Temple's bound for Li₂H₄⁹⁺ as a piece of the body-centred cubic lattice

Nuclei 1–6, of charges 1, 1, 1, 3, 3, 1, are fixed at (0,1,1), (0,3,1), (1,0,0), (1,2,2), (2,1,1) and (3,2,2), in units of 1.2/√3. An electron in ℝ³, at distances r₁, …, r₆ from them, has H = −½Δ − 1/r₁ − 1/r₂ − 1/r₃ − 3/r₄ − 3/r₅ − 1/r₆ in atomic units. We enclose its ground energy E from a trial function's mean ⟨H⟩ and variance σ².

Bounds are rounded outwards (lower ones down, upper ones up), and gaps come from the printed numbers. Each basis's ⟨H⟩ and Eckart's numerator are rounded up, and ρ and Eckart's denominator down.

The point group is C₁, and no two sites are equivalent. The distances, which the sums use unrounded, are
site | to 1 | to 2 | to 3 | to 4 | to 5 | to 6 | others' charge/distance, summed | ⟨H⟩ in its 1s orbital
1 | 0 | 1.39 | 1.2 | 1.2 | 1.39 | 2.30 | 6.66 | −6.04
2 | 1.39 | 0 | 2.30 | 1.2 | 1.96 | 2.30 | 5.62 | −5.40
3 | 1.2 | 2.30 | 0 | 1.96 | 1.2 | 2.4 | 5.72 | −5.43
4 | 1.2 | 1.2 | 1.96 | 0 | 1.2 | 1.39 | 5.40 | −9.88
5 | 1.39 | 1.96 | 1.2 | 1.2 | 0 | 1.2 | 5.40 | −9.88
6 | 2.30 | 2.30 | 2.4 | 1.39 | 1.2 | 0 | 5.95 | −5.59

If ρ is at most the next level, then ⟨(H−E)(H−ρ)⟩ ≥ 0, so E ≥ ⟨H⟩ − σ²/(ρ − ⟨H⟩) once ⟨H⟩ < ρ. Birman–Schwinger with N Sturmian shells on each of the 6 sites and a bounded tail certifies these floors under the first three levels:
N | lowest | second | third | time
2 | −14.4 | −14.2 | −8.70 | 30 ms
4 | −11.1 | −10.2 | −6.85 | 70 ms
6 | −10.7 | −9.49 | −6.72 | 0.3 s
8 | −10.58 | −9.324 | −6.692 | 2.5 s
So take ρ = −9.33.

As a first trial function u, add up
3e^(−r₄²) + 10e^(−8r₄²);
3e^(−r₅²) + 10e^(−8r₅²).
With T = −½Δ and V = T − H, normalized u has ⟨T⟩ = 3.363, ⟨V⟩ = 13.409, ‖Tu‖² = 45.4, 2⟨Tu,Vu⟩ = 155.4 and ⟨V²⟩ = 235.3. So ⟨H⟩ is in [−10.046, −10.045] and σ² = ‖Hu‖² − ⟨H⟩² ≈ 45.4 − 155.4 + 235.3 − 100.9, from unrounded integrals, is at most 24.4, which gives E ≥ −10.046 − 24.4/0.715 ≥ −44.2.

Now give each site Gaussians with exponents 0.2×2.5ʲ, j = 0–31 for s, 1–10 for p, 1–6 for d and 2–4 for f; the interval integrals take 17 s. Temple uses the Ritz vector, and Lehmann's bound is Temple's maximized over the basis, which grows in j or in angular momentum, whichever gives the smaller σ². The split is the percentage of σ² within 0.04 of a site, from 0.04 to 0.4, and beyond 0.4 (uncertified).
basis | size | ⟨H⟩ | σ² ≤ | split | Temple | Lehmann | its gap/(−E)
s, j≤3 | 24 | −9.966 | 20.1 | 36/53/11 | −41.57 | −38.59 | 273%
s, j≤6 | 42 | −10.36 | 15.0 | 82/13/5 | −25.0 | −22.2 | 113%
s, j≤10 | 66 | −10.37 | 3.66 | 77/5/18 | −13.9 | −13.7 | 32%
s, j≤15 | 96 | −10.37 | 1.13 | 27/16/57 | −11.5 | −11.5 | 11%
sp, j≤15 | 276 | −10.491 | 0.369 | 77/6/17 | −10.81 | −10.79 | 2.8%
sp, j≤20 | 306 | −10.4914 | 0.120 | 29/17/54 | −10.595 | −10.576 | 0.81%
spd, j≤20 | 486 | −10.4955 | 0.0354 | 84/4/12 | −10.526 | −10.524 | 0.27%
spd, j≤25 | 516 | −10.49550 | 0.00918 | 38/16/46 | −10.5034 | −10.5019 | 0.061%
spdf, j≤25 | 642 | −10.49563 | 0.00375 | 80/6/14 | −10.4989 | −10.4987 | 0.029%
spdf, j≤31 | 678 | −10.495636 | 0.00104 | 28/20/52 | −10.49653 | −10.49630 | 0.0063%
In the last row Temple's bound is 0.00104/1.17 ≈ 0.00089 under ⟨H⟩, and beats the Sturmian floor −10.58.

Raising the top exponent from 49 to 1907 divides σ² by 4.1 and lifts Temple's bound by 11, while the unrounded ⟨H⟩ moves by 0.01. A missing cusp costs variance in proportion to (charge × ψ)² at the site. The best ψ has |ψ| = 0.14 at {1}, |ψ| = 0.066 at {2}, |ψ| = 0.067 at {3}, |ψ| = 2.0 at {4}, |ψ| = 1.9 at {5} and |ψ| = 0.11 at {6}, which, counting every site, predicts shares of <1%, <1%, <1%, 53%, 47% and <1%; within 0.04 of the sites, the row spd, j≤20 has <1%, <1%, <1%, 50%, 49% and <1%.

Leaving out some of the 678 functions moves the two unrounded bounds as follows:
left out | ⟨H⟩ rises by | Lehmann falls by
j>10 | 5.4×10⁻⁵ | 2.1
exponents up to 0.5 | 3.7×10⁻⁵ | 0.00038
p | 0.0079 | 0.15
d | 0.0033 | 0.045
f | 0.00013 | 0.0032
those on {1} | 0.00052 | 0.015
those on {2} | 0.00012 | 0.0034
those on {3} | 0.00014 | 0.0036
those on {4} | 0.24 | 0.20
those on {5} | 0.25 | 0.20
those on {6} | 0.00034 | 0.0093

The second level's floor from N = 2, −14.2, is under E itself and can't serve as ρ. With ρ = −10.2 from N = 4, Temple's last gap would be 0.0035 in place of 0.00089. Lehmann's method with two levels under ρ = −6.7 gives E ≥ −10.49584. Its floor for the second level, with the second Ritz value, puts that level in [−9.18712, −9.18691], which is [1.30851, 1.30893] above E. By Eckart's inequality, at most (⟨H⟩ − E)/(ρ − E) ≤ 0.00021/1.16 ≤ 0.00019 of the last Ritz vector's squared norm lies outside the true state. Altogether −10.49584 ≤ E ≤ −10.495636.